Single positivity conditions for spinless fermions on a triangle with three tails

The c are fermion operators, and n = c†c. There are N particles. Enclose the lowest eigenvalue E₀ of
  (a) H = 3n₁n₂ + 3n₁n₃ + 3n₁n₄ + 3n₂n₃ + 2n₂n₅ + 2n₃n₆ − (c†₁c₂ + c†₁c₃ + c†₁c₄ + c†₂c₃ + c†₂c₅ + c†₃c₆ + h.c.); N = 2
  (b) H = 2n₁n₂ + 2n₁n₃ + 2n₁n₄ + 2n₂n₃ + 2n₂n₅ + 2n₃n₆ − (c†₁c₂ + c†₁c₃ + c†₁c₄ + c†₂c₃ + c†₂c₅ + c†₃c₆ + h.c.); N = 2

Bounds are rounded outwards (lower ones down, upper ones up). Percentages come from the rounded numbers as printed.

(a) H is unchanged by complex conjugation and the site permutation (2 3)(5 6). Average the ground state over the group that these generate, and write ≃ between operators that then have equal means. Then H ≃ −4c†₁c₂ − 2c†₁c₄ − 2c†₂c₃ − 4c†₂c₅ + 6n₁n₂ + 3n₁n₄ + 3n₂n₃ + 4n₂n₅. The aim is to write this as a constant plus positive multiples of operators P with ⟨P⟩ ≥ 0. Below, |A|² is A†A. The standard conditions D, Q and G are A†A for A made of cc, c†c† and c†c, while T1 and T2 are A†A + AA† for ccc and c†cc.

With inequalities on single sites and bonds, the operators are
  P₁ = 2 − Σn ≃ 2 − n₁ − 2n₂ − n₄ − 2n₅ (mean 0)
  P₂ = n₁n₂ (D)
  P₃ = (1 − n₁)(1 − n₂) = 1 − n₁ − n₂ + n₁n₂ (Q)
  P₄ = |n₁(1 − n₂) − c†₁c₂|² = n₁ + n₂ − 2n₁n₂ − (c†₁c₂ + h.c.) ≃ n₁ + n₂ − 2c†₁c₂ − 2n₁n₂
  P₅ = n₁n₄ (D)
  P₆ = |n₁(1 − n₄) − 2c†₁c₄|² = n₁ + 4n₄ − 5n₁n₄ − (2c†₁c₄ + h.c.) ≃ n₁ + 4n₄ − 4c†₁c₄ − 5n₁n₄
  P₇ = n₂n₃ (D)
  P₈ = (1 − n₂)(1 − n₃) = 1 − n₂ − n₃ + n₂n₃ ≃ 1 − 2n₂ + n₂n₃ (Q)
  P₉ = |n₂(1 − n₃) − c†₂c₃|² = n₂ + n₃ − 2n₂n₃ − (c†₂c₃ + h.c.) ≃ 2n₂ − 2c†₂c₃ − 2n₂n₃
  P₁₀ = n₂n₅ (D)
  P₁₁ = |n₂(1 − n₅) − 2c†₂c₅|² = n₂ + 4n₅ − 5n₂n₅ − (2c†₂c₅ + h.c.) ≃ n₂ + 4n₅ − 4c†₂c₅ − 5n₂n₅
Then 4H ≃ 8P₁ + 38P₂ + 2P₃ + 8P₄ + 22P₅ + 2P₆ + 19P₇ + P₈ + 4P₉ + 36P₁₀ + 4P₁₁ − 19, so E₀ ≥ −19/4 = −4.75.

Allowing triangles too, the new operators are
  P₁₂ = |n₁(1 − n₄) − c†₁c₄|² = n₁ + n₄ − 2n₁n₄ − (c†₁c₄ + h.c.) ≃ n₁ + n₄ − 2c†₁c₄ − 2n₁n₄
  P₁₃ = |n₂(1 − n₅) − c†₂c₅|² = n₂ + n₅ − 2n₂n₅ − (c†₂c₅ + h.c.) ≃ n₂ + n₅ − 2c†₂c₅ − 2n₂n₅
  P₁₄ = |c†₁ + c†₂ + c†₃|² = 3 − n₁ − n₂ − n₃ − (c†₁c₂ + c†₁c₃ + c†₂c₃ + h.c.) ≃ 3 − n₁ − 2n₂ − 4c†₁c₂ − 2c†₂c₃
Then 3H ≃ 3P₁ + 22P₂ + 2P₄ + 15P₅ + 11P₇ + P₉ + 24P₁₀ + 3P₁₂ + 6P₁₃ + 2P₁₄ − 12, so E₀ ≥ −4.

For an upper bound, take the state (unnormalized; a ket lists its sites' occupations, and its own creation operators stand in the order of those sites):
  |110000⟩ − |101000⟩ + 4|100010⟩ − 4|100001⟩ − 2|011000⟩ + 2|010010⟩ − 5|010001⟩ + 5|001010⟩ − 2|001001⟩ + 2|000110⟩ − 2|000101⟩ − 4|000011⟩ on sites 1, 2, 3, 4, 5 and 6, with ⟨c†₁c₂⟩ = ⟨c†₁c₃⟩ = 1/4, ⟨c†₁c₄⟩ = 2/15, ⟨c†₂c₃⟩ = 19/120, ⟨c†₂c₅⟩ = ⟨c†₃c₆⟩ = 17/60, ⟨n₁n₂⟩ = ⟨n₁n₃⟩ = 1/120, ⟨n₁n₄⟩ = 0, ⟨n₂n₃⟩ = ⟨n₂n₅⟩ = ⟨n₃n₆⟩ = 1/30
This gives −4·(1/4) − 2·(2/15) − 2·(19/120) − 4·(17/60) = −163/60 from the hopping and 6·(1/120) + 7·(1/30) = 17/60 from the interaction. So ⟨H⟩ = −73/30 ≤ −2.4333.

Hence −4 ≤ E₀ ≤ −2.4333, a gap of 58% of the energy that the trial state gains by hopping (2.717). Numerically (uncertified) E₀ ≈ −2.4794, so the lower bound has 97% of the slack.

(b) H is unchanged by complex conjugation and the site permutations (1 2 3)(4 5 6) and (1 2)(4 5). Average the ground state over the group that these generate, and write ≃ between operators that then have equal means. Then H ≃ −6c†₁c₂ − 6c†₁c₄ + 6n₁n₂ + 6n₁n₄.

With inequalities on single sites and bonds, the operators are
  P₁ = 2 − Σn ≃ 2 − 3n₁ − 3n₄ (mean 0)
  P₂ = n₁n₂ (D)
  P₃ = (1 − n₁)(1 − n₂) = 1 − n₁ − n₂ + n₁n₂ ≃ 1 − 2n₁ + n₁n₂ (Q)
  P₄ = |n₁(1 − n₂) − c†₁c₂|² = n₁ + n₂ − 2n₁n₂ − (c†₁c₂ + h.c.) ≃ 2n₁ − 2c†₁c₂ − 2n₁n₂
  P₅ = n₁n₄ (D)
  P₆ = |n₁(1 − n₄) − 2c†₁c₄|² = n₁ + 4n₄ − 5n₁n₄ − (2c†₁c₄ + h.c.) ≃ n₁ + 4n₄ − 4c†₁c₄ − 5n₁n₄
Then 4H ≃ 8P₁ + 45P₂ + 3P₃ + 12P₄ + 54P₅ + 6P₆ − 19, so E₀ ≥ −19/4 = −4.75.

Allowing triangles too, the new operators are
  P₇ = |n₁(1 − n₄) − c†₁c₄|² = n₁ + n₄ − 2n₁n₄ − (c†₁c₄ + h.c.) ≃ n₁ + n₄ − 2c†₁c₄ − 2n₁n₄
  P₈ = |c†₁ + c†₂ + c†₃|² = 3 − n₁ − n₂ − n₃ − (c†₁c₂ + c†₁c₃ + c†₂c₃ + h.c.) ≃ 3 − 3n₁ − 6c†₁c₂
Then 3H ≃ 3P₁ + 24P₂ + 3P₄ + 36P₅ + 9P₇ + 2P₈ − 12, so E₀ ≥ −4.

For an upper bound, take the state:
  2|110000⟩ + 2|101000⟩ − 2|100100⟩ + 3|100010⟩ + 2|100001⟩ − 4|010100⟩ + |010010⟩ − 4|001100⟩ + 2|001010⟩ + 3|000110⟩ + 2|000101⟩ − |000011⟩ on sites 1, 2, 3, 4, 5 and 6, with ⟨c†₁c₂⟩ = 11/76, ⟨c†₁c₃⟩ = ⟨c†₃c₆⟩ = 7/38, ⟨c†₁c₄⟩ = 29/76, ⟨c†₂c₃⟩ = 11/38, ⟨c†₂c₅⟩ = 9/38, ⟨n₁n₂⟩ = ⟨n₁n₃⟩ = ⟨n₁n₄⟩ = 1/19, ⟨n₂n₃⟩ = ⟨n₃n₆⟩ = 0, ⟨n₂n₅⟩ = 1/76
This gives −2·(11/76) − 4·(7/38) − 2·(29/76) − 2·(11/38) − 2·(9/38) = −54/19 from the hopping and 6·(1/19) + 2·(1/76) = 13/38 from the interaction. So ⟨H⟩ = −5/2 = −2.5.

Hence −4 ≤ E₀ ≤ −2.5, a gap of 53% of the energy that the trial state gains by hopping (2.842). Numerically E₀ ≈ −2.5541, so the lower bound has 96% of the slack.